A particle in a polyomino of 15 squares with four partitions

· · A B · ·
· C D E · ·
F G H I J K
· L M N O ·

A to O are unit squares. Walls of zero thickness stand between A and D, between D and E, between H and I and between I and N. Bound the lowest eigenvalue λ of the continuum −∇² in the lettered region, with ψ = 0 on its walls. Where is the coarse lower bound's slack?

Bounds are rounded outwards (lower ones down, upper ones up). Gaps come from the printed bounds.

Enlarging the region lowers λ, so the enclosing 6×4 box gives λ ≥ π²(1/36 + 1/16) ≥ 0.8910. Rounding it into a disc of the same area 15 also lowers it (Faber–Krahn), so λ ≥ 2.4048²π/15 ≥ 1.211. Along a wall-to-wall chord of length ℓ, the kinetic energy is at least π²/ℓ² per unit probability. Summed over the axis-parallel chords through a point, 1/ℓ² is 1/16 + 1/9 = 25/144 in L and M; 1/9 + 1/9 = 2/9 in G, H and I; 1/16 + 1/4 = 5/16 in O; 1/9 + 1/4 = 13/36 in B, C, D and J; 1/16 + 1 = 17/16 in N; 1/9 + 1 = 10/9 in E, F and K; and no less in A. So λ ≥ 25π²/144 ≥ 1.713.

The inscribed 2×3 rectangle CDGHLM gives λ ≤ 13π²/36 ≤ 3.565. A better trial state mixes the normalized ground states of three rectangles, each extended by zero: u₁ on CDGHLM (2×3, level 3.565), u₂ on LMNO (4×1, level 10.49) and u₃ on FGH (3×1, level 10.97). Where they overlap, (∫uᵢuⱼ, ∫∇uᵢ·∇uⱼ) is (0.214, 0.369) for u₁u₂; (0.580, 1.28) for u₁u₃. These are rounded to the safe side, and ψ = 20u₁ + u₂ + 2u₃ has ∫ψ² ≥ 459.96 and ∫|∇ψ|² ≤ 1597.53, so λ ≤ 3.474.

Hersch's method gives each shared edge its own number p, and adds p∫ψ² over that edge to the energy on one side and −p∫ψ² on the other, which changes nothing in total. Each square then separates into intervals with these Robin coefficients at their ends (∞ at walls), and λ is at least the lowest square's level. The table gives each interval's two coefficients and its ground state, with rounded constants and coordinates measured within the square, and adds up the exact levels, each rounded down.

square | x ends: ground state | y ends: ground state | level ≥
A | (∞, −2.63): sinh(2.60x) | (∞, ∞): sin(πy) | −6.77 + 9.86 = 3.09
B | (2.63, ∞): sin(2.40(1−x)) | (−1.77, ∞): sinh(1.64(1−y)) | 5.76 − 2.70 = 3.06
C | (∞, 0.24): sin(1.71x) | (−0.95, ∞): sin(0.385(1−y)) | 2.92 + 0.14 = 3.06
D | (−0.24, ∞): sin(1.40(1−x)) | (−0.6, ∞): sin(1.05(1−y)) | 1.96 + 1.10 = 3.06
E | (∞, ∞): sin(πx) | (−2.6, 1.77): cosh(2.61(1−y) + 0.83) | 9.86 − 6.79 = 3.07
F | (∞, −2.63): sinh(2.60x) | (∞, ∞): sin(πy) | −6.77 + 9.86 = 3.09
G | (2.63, 0.09): sin(1.21x + 0.43) | (0.88, 0.95): cos(1.26y − 0.61) | 1.47 + 1.58 = 3.05
H | (−0.09, ∞): sin(1.51(1−x)) | (0.26, 0.6): cos(0.883y − 0.29) | 2.28 + 0.77 = 3.05
I | (∞, −1.76): sinh(1.63x) | (∞, 2.6): sin(2.40y) | −2.66 + 5.74 = 3.08
J | (1.76, 2.63): cos(1.76x − 0.78) | (−1.01, ∞): sinh(0.173(1−y)) | 3.11 − 0.04 = 3.07
K | (−2.63, ∞): sinh(2.60(1−x)) | (∞, ∞): sin(πy) | −6.77 + 9.86 = 3.09
L | (∞, 0.12): sin(1.64x) | (∞, −0.88): sin(0.593y) | 2.70 + 0.35 = 3.05
M | (−0.12, 2.6): sin(1.07(1−x) + 0.39) | (∞, −0.26): sin(1.39y) | 1.14 + 1.91 = 3.05
N | (−2.6, 1.33): cosh(2.61(1−x) + 0.56) | (∞, ∞): sin(πy) | −6.81 + 9.86 = 3.05
O | (−1.33, ∞): sinh(1.03(1−x)) | (∞, 1.01): sin(2.03y) | −1.06 + 4.12 = 3.06

Hence λ ≥ 3.05, set by G, H, L, M and N. Subdividing tightens this. Each row below uses the optimal p on its grid for the lower bound, and Rayleigh–Ritz with piecewise biquadratic functions for the upper one. Graded parts grow as 1:3:5:… from both ends.

parts per side | numbers p | functions | lower | upper | gap/upper | time
1 | 16 | 33 | 3.06 | 3.27 | 6.4% | 6 ms
2 equal | 92 | 185 | 3.10 | 3.24 | 4.3% | 20 ms
4 equal | 424 | 849 | 3.158 | 3.220 | 1.9% | 40 ms
8 equal | 1808 | 3617 | 3.187 | 3.216 | 0.90% | 0.2 s
8 graded | 1808 | 3617 | 3.199 | 3.213 | 0.44% | 0.1 s
16 graded | 7456 | 14913 | 3.2084 | 3.2122 | 0.12% | 0.6 s

The certificate's 3.05 closes 89% of the gap between the chords' 1.713 and the upper bound 3.2122.

With undivided squares, the best p makes all 15 levels equal, and their Lagrange multipliers act as probabilities. On the best trial state the 15 inequalities have a total slack of 3.2122 − 3.06 ≈ 0.15. The shares, uncertified, are:

square | multiplier | trial probability | slack
G | 35.8% | 34.7% | 54.6%
H | 25.0% | 26.8% | 4.1%
M | 11.3% | 10.5% | 22.1%
L | 9.6% | 9.9% | 5.5%
C | 8.8% | 9.0% | 5.0%
D | 7.3% | 7.9% | 0.5%
F | 1.7% | 1.0% | 5.3%
N | 0.5% | 0.2% | 2.8%
the other seven together | <0.1% | <0.1% | 0.1%